# A lower bound from separate bonds, with squares for the couplings between them: two C–Cl σ bonds of chloroform

Chloroform (CHCl₃, SMILES ClC(Cl)Cl, with its heavy atoms numbered from the left). Bond lengths in Å: C–Cl3, C–Cl4 1.77. We keep 4 electrons in 4 atom-centred combinations of RHF/6-31G orbitals, and freeze the other 54. They are 1 = sp(C→Cl3), 2 = sp(Cl3→C), 3 = sp(C→Cl4), 4 = sp(Cl4→C). Only the Coulomb integrals (pp|qq) and the larger exchange integrals (pq|pq) are kept, and the mean field of the others is included in h.

H = Σ h_pq E_pq + ½ Σ (pq|rs) (E_pq E_rs − δ_qr E_ps), where E_pq = a†_p↑ a_q↑ + a†_p↓ a_q↓. It is defined by these rounded integrals, in units of 10 millihartree, with h_pq = h_qp and (pq|rs) = (qp|rs) = (rs|pq). Any others are zero.
h11 = −194, h22 = −158, h33 = −194, h44 = −158, h12 = −33, h13 = −8, h14 = −4, h23 = −4, h24 = −3, h34 = −33
(11|11) = 75, (11|22) = 41, (11|33) = 61, (11|44) = 31, (22|22) = 62, (22|33) = 31, (22|44) = 21, (33|33) = 75, (33|44) = 41, (44|44) = 62
(13|13) = 6

Proved bounds are rounded outwards, the gaps between them come from the printed numbers, and a number after “at most” is rounded up. Means, estimates and other approximate numbers below are rounded one at a time, so a list of them can miss its exact total in the last digit, and one that shows as zero may just be small. The bounds and gains that are used to compare choices come from unrounded coefficients, so a proof with rounded ones can differ from them. Choices that are combined are tuned again together, so their gains do not simply add.

The aim is to bound the lowest energy E of 4 electrons from below, while solving nothing larger than two orbitals. Write E12 for E_pq with p = 1 and q = 2, n1 = E11, T12 = E12 + E21, d1 = n1 (n1 − 1)/2 for double occupation, and |X|² = X†X.

An exchange integral K = (pq|pq) contributes −½ K n_p n_q − 2K S_p·S_q + K P_pq to H, where S_p is the spin in orbital p and P_pq = (E_pq² + E_qp²)/2 moves a pair. Between fragments, count its first term as part of the Coulomb repulsion.

## Choosing the fragments

Keep together pairs of orbitals that form bonds in the Hartree–Fock state, and give each fragment the number of electrons that it has there, rounded:
A: orbitals 1 and 2, joined by h12 = −33, with two electrons
B: orbitals 3 and 4, joined by h34 = −33, with two electrons
Solving each bond in the mean field of the rest gives occupations near m = (0.9, 1.1, 0.9, 1.1). The potential that these put on each orbital from the other fragments is (86.3, 51, 86.3, 51). Measure each fragment's excess of electrons Q, and each bond's dipole D, from them:
QA = n1 + n2 − 2, QB = n3 + n4 − 2
DA = (n1 − n2)/2 + 0.1, DB = (n3 − n4)/2 + 0.1

Then, with the mean field's double counting as the constant,
H = −133.77 + HA + HB + W − 8 T13 − 4 T14 − 4 T23 − 3 T24 − 12 S1·S3 + 6 P13
HA = −107.7 n1 − 107 n2 + 75 d1 + 62 d2 + 41 n1 n2 − 33 T12
HB = −107.7 n3 − 107 n4 + 75 d3 + 62 d4 + 41 n3 n4 − 33 T34
W = 35.25 QA QB + 18.5 QA DB + 18.5 QB DA + 17 DA DB

## A trial state

Each bond's lowest singlet comes from a 3 × 3 matrix. With the electrons created in the order of their orbitals, up before down, the fragments' states are close to
φA = 38|20⟩ + 50|↑↓⟩ − 50|↓↑⟩ + 44|02⟩, with ⟨HA⟩ ≈ −227.53 and ⟨DA²⟩ ≈ 0.40
φB = 38|20⟩ + 50|↑↓⟩ − 50|↓↑⟩ + 44|02⟩, with ⟨HB⟩ ≈ −227.53 and ⟨DB²⟩ ≈ 0.40
From the unrounded means, their product Φ has an energy of about −588.80. Mixing in a little of what the couplings do to it, in amounts that are tuned numerically with the whole of H, gives
ψ = (1 − 0.1 DA DB + 0.04 E13 + 0.03 E14 + 0.04 E31 + 0.03 E32) Φ
and summing exactly over its determinants shows that E ≤ −589.50.

## A first bound

Each T lies between −2 and 2, so the hops between fragments contribute at least −38. Each P_pq − 2 S_p·S_q is at least −1, as its two parts act on different occupations, so the exchange contributes at least −6. W has only cross terms, and since 2xy ≥ −x² − y², it becomes a sum of squares once enough of each Q² and D² is added. What is added is subtracted from that fragment's Hamiltonian. The amounts are tuned numerically. A Q² costs nothing so long as the fragment still prefers its own number of electrons, but a D² costs its mean value, so the tuning keeps those small.

Completing squares exactly, with the last Q eliminated, confirms that
W + 41.7 QA² + 41.7 QB² + 12.1 DA² + 12.1 DB² ≥ 0.
Subtract from each fragment's Hamiltonian all the terms that were added for it to complete squares, and also μQ, with μ = −32, which changes nothing as the Q add up to zero. Its lowest levels with each number of electrons, rounded down, are then these.

| fragment | 0 | 1 | 2 | 3 | 4 |
| --- | --- | --- | --- | --- | --- |
| A | −230.93 | −217.24 | −232.64 | −217.77 | −231.33 |
| B | −230.93 | −217.24 | −232.64 | −217.77 | −231.33 |

Adding the lowest of each gives E ≥ −133.77 − 38 − 6 − 232.64 − 232.64 = −643.05.

The lower bound is at most 53.55 below the upper bound. Evaluating each nonnegative part in ψ shows where that slack lies.

| part | slack |
| --- | --- |
| the bound on the hops | 37.19 |
| the bound on the exchange | 6.02 |
| the quadratic form | 9.43 |
| fragment A, above its lowest level | 0.45 |
| fragment B, above its lowest level | 0.45 |
| rounding of the total and of the rows above | 0.01 |

## What to improve

The couplings lower the energy from Φ to ψ by only about 0.70, as they act at second order, while this bound pays for them at first order. The cure is to use squares whose large part gives zero on Φ.

For the hops, it may help to use each bond's bonding and antibonding orbitals, which are nearly full and nearly empty unless the bond is stretched. Name them after the bond, with a star for antibonding. Before normalizing, simple ones are
A = (1, 1) and A* = (1, −1) on orbitals 1 and 2, with ⟨nA*⟩ ≈ 0.02 in φA
B = (1, 1) and B* = (1, −1) on orbitals 3 and 4, with ⟨nB*⟩ ≈ 0.02 in φB
Between the normalized orbitals, the hops are
−9.5 T(A, B) − 2.5 T(A, B*) − 2.5 T(A*, B) − 1.5 T(A*, B*)

With the best coefficients, better squares would gain this much (computed, not proved).

| better squares for | gain |
| --- | --- |
| the hops as they stand | 15.60 |
| the hops in terms of bonding and antibonding orbitals | 34.84 |
| the exchange | 4.34 |
| the dipoles | 9.29 |

Combined with the exchange and the dipoles, the two ways of treating the hops would gain about 32.85 and 50.16 in all, when tuned together. Treat the hops in terms of bonding and antibonding orbitals, the exchange and the dipoles.

Besides rounding, two things can make a proof fall short: its tuning leaves safety margins, and it doesn't split a coupling between two fragments if either unrounded part would be under a fifth of it.

## Squares for the hops that Pauli's principle blocks

A hop τ T between two nearly full orbitals p and q can hardly act. Summing over spin, |α a_p† − τ a_q†|²/α = τ T_pq + α (2 − n_p) + (τ²/α)(2 − n_q), in which both new terms nearly vanish on Φ. Between two nearly empty orbitals, use |α a_p + τ a_q|²/α in the same way. With α tuned, and rounding up,
−9.5 T(A, B) + 9.5(2 − nA) + 9.5(2 − nB) ≥ 0
−1.5 T(A*, B*) + 1.5 nA* + 1.5 nB* ≥ 0

## Squares for the charge transfer

Let [Q > 0] and [Q < 0] project on too many and too few electrons in the fragment of orbital p. Removing an electron from p either starts from Q > 0 or ends at Q < 0, so, summing over spin,
|α a_p [Q > 0] + τ a_q|²/α + |α′ a_p† [Q < 0] − τ a_q†|²/α′ = τ T_pq + α n_p [Q > 0] + (τ²/α) n_q + α′ (2 − n_p) [Q < 0] + (τ²/α′)(2 − n_q).
The terms with α and α′ act only on ionized fragments, whose levels have room to come down. A hop's coefficient can be split into a part τ for each of its ends, to use the room in both fragments. With tuned values, and rounding up,
−0.5 T(A, B*) + 0.75 nA [QA > 0] + 0.34 nB* + 4.8(2 − nA) [QA < 0] + 0.06(2 − nB*) ≥ 0
−2 T(A, B*) + 18 nB* [QB > 0] + 0.23 nA + 3.2(2 − nB*) [QB < 0] + 1.25(2 − nA) ≥ 0
−2 T(A*, B) + 18 nA* [QA > 0] + 0.23 nB + 3.2(2 − nA*) [QA < 0] + 1.25(2 − nB) ≥ 0
−0.5 T(A*, B) + 0.75 nB [QB > 0] + 0.34 nA* + 4.8(2 − nB) [QB < 0] + 0.06(2 − nA*) ≥ 0

## Squares for the exchange

The spin S_p of one orbital in a bond turns the bond's singlet into its triplet. So does the anti-Hermitian spin current S_pq − S_qp, where S_pq = ½ a_p† σ a_q with σ the Pauli matrices. A combination Y of the two annihilates the singlet if, apart from its sign, the current's coefficient is the covalent amplitude divided by the sum of the ionic ones. Rounding that gives
Y1 = S1 − 0.61(S12 − S21)
Y3 = S3 − 0.61(S34 − S43)

For a spin S_r in another fragment, summing over components, |α Y_p + ½ τ S_r|²/α = τ S_p·S_r + α |Y_p|² + (τ²/4α) S_r², and α can grow until an excited level of p's fragment comes down to its ground state. With tuned values, and rounding up,
−6 S1·S3 + 13|Y1|² + 0.7 S3² ≥ 0
−6 S1·S3 + 13|Y3|² + 0.7 S1² ≥ 0

Removing a pair from orbital p, with b_p = a_p↓ a_p↑, either starts from Q > 0 in its fragment or ends at Q < −1. With brackets for the projectors on these, and e_p = 1 − n_p + d_p for an empty orbital, the squares |α b_p [Q > 0] + τ b_q|²/α + |α′ b_p† [Q < −1] + τ b_q†|²/α′ give, after rounding up,
3 P13 + 16 d1 [QA > 0] + 0.57 d3 + 22 e1 [QA < −1] + 0.41 e3 ≥ 0
3 P13 + 16 d3 [QB > 0] + 0.57 d1 + 22 e3 [QB < −1] + 0.41 e1 ≥ 0

## Squares for the dispersion

Give half of each product of two dipoles to each of its bonds. The terms of W with a dipole are then Σ D V, where the fields are
VA = 18.5 QB + 8.5 DB
VB = 18.5 QA + 8.5 DA
D doesn't vanish on a bond's state φ, but the anti-Hermitian current E_pq − E_qp excites φ in nearly the same way. So R = D + y (E_pq − E_qp) nearly annihilates it, when y minimizes the length of Rφ:
RA = DA − 0.41(E12 − E21), with ⟨|RA|²⟩ ≈ 0.002 in φA
RB = DB − 0.41(E34 − E43), with ⟨|RB|²⟩ ≈ 0.002 in φB
The current drops out of the cross term of the square w |R + V/2w|² = w |R|² + D V + V²/4w, because it commutes with V. That replaces D V by −V²/4w, a polarization energy, and subtracts w |R|² from the bond's Hamiltonian. So w can grow until that brings one of the bond's other levels down to φ. Tuning all the coefficients together gives w = 28.4 for A and w = 28.4 for B. What is left of W is its terms with two Q, which we call W′.

## The improved bound

Completing squares exactly, with the last Q eliminated, confirms that
W′ − VA²/113.6 − VB²/113.6 + 24.6 QA² + 24.6 QB² + 1.2 DA² + 1.2 DB² ≥ 0.
Subtract from each fragment's Hamiltonian all the terms that were added for it to complete squares, and also μQ, with μ = −34, which changes nothing as the Q add up to zero. Its lowest levels with each number of electrons, rounded down, are then these.

| fragment | 0 | 1 | 2 | 3 | 4 |
| --- | --- | --- | --- | --- | --- |
| A | −226.73 | −228.46 | −229.62 | −228.95 | −217.31 |
| B | −226.73 | −228.46 | −229.62 | −228.95 | −217.31 |

Adding the lowest of each gives E ≥ −133.77 − 229.62 − 229.62 = −593.01.

The lower bound is at most 3.51 below the upper bound. Evaluating each nonnegative part in ψ shows where that slack lies.

| part | slack |
| --- | --- |
| the squares for T(A, B) | 0.38 |
| the squares for T(A, B*) | 0.34 |
| the squares for T(A*, B) | 0.34 |
| the squares for T(A*, B*) | 0.09 |
| the squares for S1·S3 | 0.65 |
| the squares for P13 | 0.44 |
| the square with RA | 0.13 |
| the square with RB | 0.13 |
| the quadratic form | 0.49 |
| fragment A, above its lowest level | 0.26 |
| fragment B, above its lowest level | 0.26 |

## Result

So −593.01 ≤ E ≤ −589.50 is proved for this Hamiltonian. The window is 3.51 wide (about 35 millihartree). Diagonalizing in floating point gives E ≈ −589.60, which isn't part of the proof.

# The same method for 6 electrons in 5 orbitals of thioacetaldehyde with its C2–H7 bond stretched to 1.30 Å

Thioacetaldehyde (C₂H₄S, SMILES CC=S, with its heavy atoms numbered from the left), with its C2–H7 bond stretched from 1.09 to 1.30 Å. Its heavy atoms lie in the xy plane. Bond lengths in Å: C2–S 1.61. We keep 6 electrons in 5 atom-centred combinations of RHF/cc-pVDZ orbitals, and freeze the other 26. They are 1 = sp(C2→H7), 2 = s(H7), 3 = pz(C2), 4 = pz(S), 5 = p(S). Only the Coulomb integrals (pp|qq) and the larger exchange integrals (pq|pq) are kept, and the mean field of the others is included in h.

H = Σ h_pq E_pq + ½ Σ (pq|rs) (E_pq E_rs − δ_qr E_ps), where E_pq = a†_p↑ a_q↑ + a†_p↓ a_q↓. It is defined by these rounded integrals, in units of 10 millihartree, with h_pq = h_qp and (pq|rs) = (qp|rs) = (rs|pq). Any others are zero.
h11 = −232, h22 = −180, h33 = −214, h44 = −201, h55 = −201, h12 = −29, h15 = −9, h25 = 2, h34 = −12
(11|11) = 78, (11|22) = 45, (11|33) = 59, (11|44) = 27, (11|55) = 27, (22|22) = 75, (22|33) = 34, (22|44) = 20, (22|55) = 20, (33|33) = 61, (33|44) = 29, (33|55) = 28, (44|44) = 48, (44|55) = 42, (55|55) = 47
(13|13) = 6, (45|45) = 3

The aim is to bound the lowest energy E of 6 electrons from below, while solving nothing larger than two orbitals.

## Choosing the fragments

Keep together pairs of orbitals that form bonds in the Hartree–Fock state, and give each fragment the number of electrons that it has there, rounded:
A: orbitals 1 and 2, joined by h12 = −29, with two electrons
B: orbitals 3 and 4, joined by h34 = −12, with two electrons
C: orbital 5, with two electrons
Solving each bond in the mean field of the rest gives occupations near m = (1.1, 0.9, 0.8, 1.2, 2). The potential that these put on each orbital from the other fragments is (131.2, 91.2, 148.2, 128.7, 118.7). Measure each fragment's excess of electrons Q, and each bond's dipole D, from them:
QA = n1 + n2 − 2, QB = n3 + n4 − 2, QC = n5 − 2
DA = (n1 − n2)/2 − 0.1, DB = (n3 − n4)/2 + 0.2

Then, with the mean field's double counting as the constant,
H = −368.4 + HA + HB + HC + W − 9 T15 + 2 T25 − 12 S1·S3 + 6 P13 − 6 S4·S5 + 3 P45
HA = −100.8 n1 − 88.8 n2 + 78 d1 + 75 d2 + 45 n1 n2 − 29 T12
HB = −65.8 n3 − 72.3 n4 + 61 d3 + 48 d4 + 29 n3 n4 − 12 T34
HC = −82.3 n5 + 47 d5
W = 34.25 QA QB + 23.5 QA QC + 21.5 QA DB + 34.25 QB QC + 14.5 QB DA + 7 QC DA − 12.5 QC DB + 15 DA DB

## A trial state

Each bond's lowest singlet comes from a 3 × 3 matrix. With the electrons created in the order of their orbitals, up before down, the fragments' states are close to
φA = 44|20⟩ + 50|↑↓⟩ − 50|↓↑⟩ + 33|02⟩, with ⟨HA⟩ ≈ −189.49 and ⟨DA²⟩ ≈ 0.37
φB = 22|20⟩ + 50|↑↓⟩ − 50|↓↑⟩ + 43|02⟩, with ⟨HB⟩ ≈ −124.68 and ⟨DB²⟩ ≈ 0.28
φC = |2⟩, with ⟨HC⟩ ≈ −117.60
From the unrounded means, their product Φ has an energy of about −800.17. Mixing in a little of what the couplings do to it, in amounts that are tuned numerically with the whole of H, gives
ψ = (1 − 0.11 DA DB + 0.13 E15 − 0.06 E25) Φ
and summing exactly over its determinants shows that E ≤ −802.32.

## A first bound

Each T lies between −2 and 2, so the hops between fragments contribute at least −22. Each P_pq − 2 S_p·S_q is at least −1, as its two parts act on different occupations, so the exchange contributes at least −9.

Completing squares exactly, with the last Q eliminated, confirms that
W + 42.2 QA² + 24.9 QB² + 23.3 QC² + 10.6 DA² + 15.5 DB² ≥ 0.
Subtract from each fragment's Hamiltonian all the terms that were added for it to complete squares, and also μQ, with μ = −11, which changes nothing as the Q add up to zero. Its lowest levels with each number of electrons, rounded down, are then these.

| fragment | 0 | 1 | 2 | 3 | 4 |
| --- | --- | --- | --- | --- | --- |
| A | −190.91 | −180.18 | −193.61 | −181.06 | −193.11 |
| B | −122.22 | −121.45 | −129.86 | −126.77 | −129.42 |
| C | −115.20 | −116.60 | −117.60 | none | none |

Adding the lowest of each gives E ≥ −368.4 − 22 − 9 − 193.61 − 129.86 − 117.6 = −840.47.

The lower bound is at most 38.15 below the upper bound.

| part | slack |
| --- | --- |
| the bound on the hops | 18.24 |
| the bound on the exchange | 9.00 |
| the quadratic form | 9.31 |
| fragment A, above its lowest level | 0.74 |
| fragment B, above its lowest level | 0.82 |
| fragment C, above its lowest level | 0.03 |
| rounding of the total and of the rows above | 0.01 |

## What to improve

The couplings lower the energy from Φ to ψ by only about 2.15, as they act at second order, while this bound pays for them at first order.

For the hops, it may help to use each bond's bonding and antibonding orbitals, which are nearly full and nearly empty unless the bond is stretched. Before normalizing, simple ones are
A = (1, 1) and A* = (1, −1) on orbitals 1 and 2, with ⟨nA*⟩ ≈ 0.04 in φA
B = (3, 4) and B* = (4, −3) on orbitals 3 and 4, with ⟨nB*⟩ ≈ 0.10 in φB
Between the normalized orbitals, the hops are
−(7/√2) T(A, 5) − (11/√2) T(A*, 5)

With the best coefficients, better squares would gain this much (computed, not proved).

| better squares for | gain |
| --- | --- |
| the hops as they stand | 14.68 |
| the hops in terms of bonding and antibonding orbitals | 14.67 |
| the exchange | 6.97 |
| the dipoles | 8.45 |

Combined with the exchange and the dipoles, the two ways of treating the hops would gain about 30.81 and 31.93 in all, when tuned together. Treat the hops in terms of bonding and antibonding orbitals, the exchange and the dipoles.

## Squares for the hops that Pauli's principle blocks

With α tuned, and rounding up,
−(7/√2) T(A, 5) + 4.73(2 − nA) + 5.19(2 − n5) ≥ 0

## Squares for the charge transfer

With tuned values, and rounding up,
−(11/√2) T(A*, 5) + 21.5 nA* [QA > 0] + 2.82 n5 + 10.4(2 − nA*) [QA < 0] + 5.82(2 − n5) ≥ 0

## Squares for the exchange

The spin S_p of one orbital in a bond turns the bond's singlet into its triplet. So does the anti-Hermitian spin current S_pq − S_qp, where S_pq = ½ a_p† σ a_q with σ the Pauli matrices. A combination Y of the two annihilates the singlet if, apart from its sign, the current's coefficient is the covalent amplitude divided by the sum of the ionic ones. Rounding that gives
Y1 = S1 − 0.65(S12 − S21)
Y4 = S4 + 0.77(S34 − S43)

The spin of a filled or empty orbital gives zero on Φ as it is, so there Y_p = S_p. With tuned values, and rounding up,
−12 S1·S3 + 15.8|Y1|² + 2.28 S3² ≥ 0
−6 S4·S5 + 6.3|Y4|² + 1.43 S5² ≥ 0

Removing a pair from orbital p, with b_p = a_p↓ a_p↑, either starts from Q > 0 in its fragment or ends at Q < −1. With brackets for the projectors on these, and e_p = 1 − n_p + d_p for an empty orbital, the squares |α b_p [Q > 0] + τ b_q|²/α + |α′ b_p† [Q < −1] + τ b_q†|²/α′ give
6 P13 + 7.68 d1 [QA > 0] + 4.69 d3 + 43 e1 [QA < −1] + 0.84 e3 ≥ 0
3 P45 + 17 e5 [QC < −1] + 0.53 e4 ≥ 0

## Squares for the dispersion

The terms of W with a dipole are then Σ D V, where the fields are
VA = 14.5 QB + 7 QC + 7.5 DB
VB = 21.5 QA − 12.5 QC + 7.5 DA
D doesn't vanish on a bond's state φ, but the anti-Hermitian current E_pq − E_qp excites φ in nearly the same way. So R = D + y (E_pq − E_qp) nearly annihilates it, when y minimizes the length of Rφ:
RA = DA − 0.38(E12 − E21), with ⟨|RA|²⟩ ≈ 0.001 in φA
RB = DB − 0.31(E34 − E43), with ⟨|RB|²⟩ ≈ 0.008 in φB
Tuning all the coefficients together gives w = 21.1 for A and w = 26 for B.

## The improved bound

Completing squares exactly, with the last Q eliminated, confirms that
W′ − VA²/84.4 − VB²/104 + 23.7 QA² + 22.2 QB² + 15.6 QC² + 2.4 DA² + 1.2 DB² ≥ 0.
Subtract from each fragment's Hamiltonian all the terms that were added for it to complete squares, and also μQ, with μ = −10, which changes nothing as the Q add up to zero. Its lowest levels with each number of electrons, rounded down, are then these.

| fragment | 0 | 1 | 2 | 3 | 4 |
| --- | --- | --- | --- | --- | --- |
| A | −188.30 | −190.03 | −190.58 | −190.33 | −171.92 |
| B | −111.26 | −118.95 | −127.03 | −126.15 | −125.78 |
| C | −121.42 | −122.81 | −123.24 | none | none |

Adding the lowest of each gives E ≥ −368.4 − 190.58 − 127.03 − 123.24 = −809.25.

The lower bound is at most 6.93 below the upper bound.

| part | slack |
| --- | --- |
| the squares for T(A, 5) | 0.48 |
| the squares for T(A*, 5) | 2.58 |
| the squares for S1·S3 | 1.23 |
| the squares for P13 | 0.68 |
| the squares for S4·S5 | 0.04 |
| the squares for P45 | 0.04 |
| the square with RA | 0.11 |
| the square with RB | 0.66 |
| the quadratic form | 0.96 |
| fragment A, above its lowest level | 0.06 |
| fragment B, above its lowest level | 0.09 |
| fragment C, above its lowest level | 0.01 |
| rounding of the total and of the rows above | −0.01 |

## Result

So −809.25 ≤ E ≤ −802.32 is proved for this Hamiltonian. The window is 6.93 wide (about 69 millihartree). Diagonalizing in floating point gives E ≈ −802.73, which isn't part of the proof.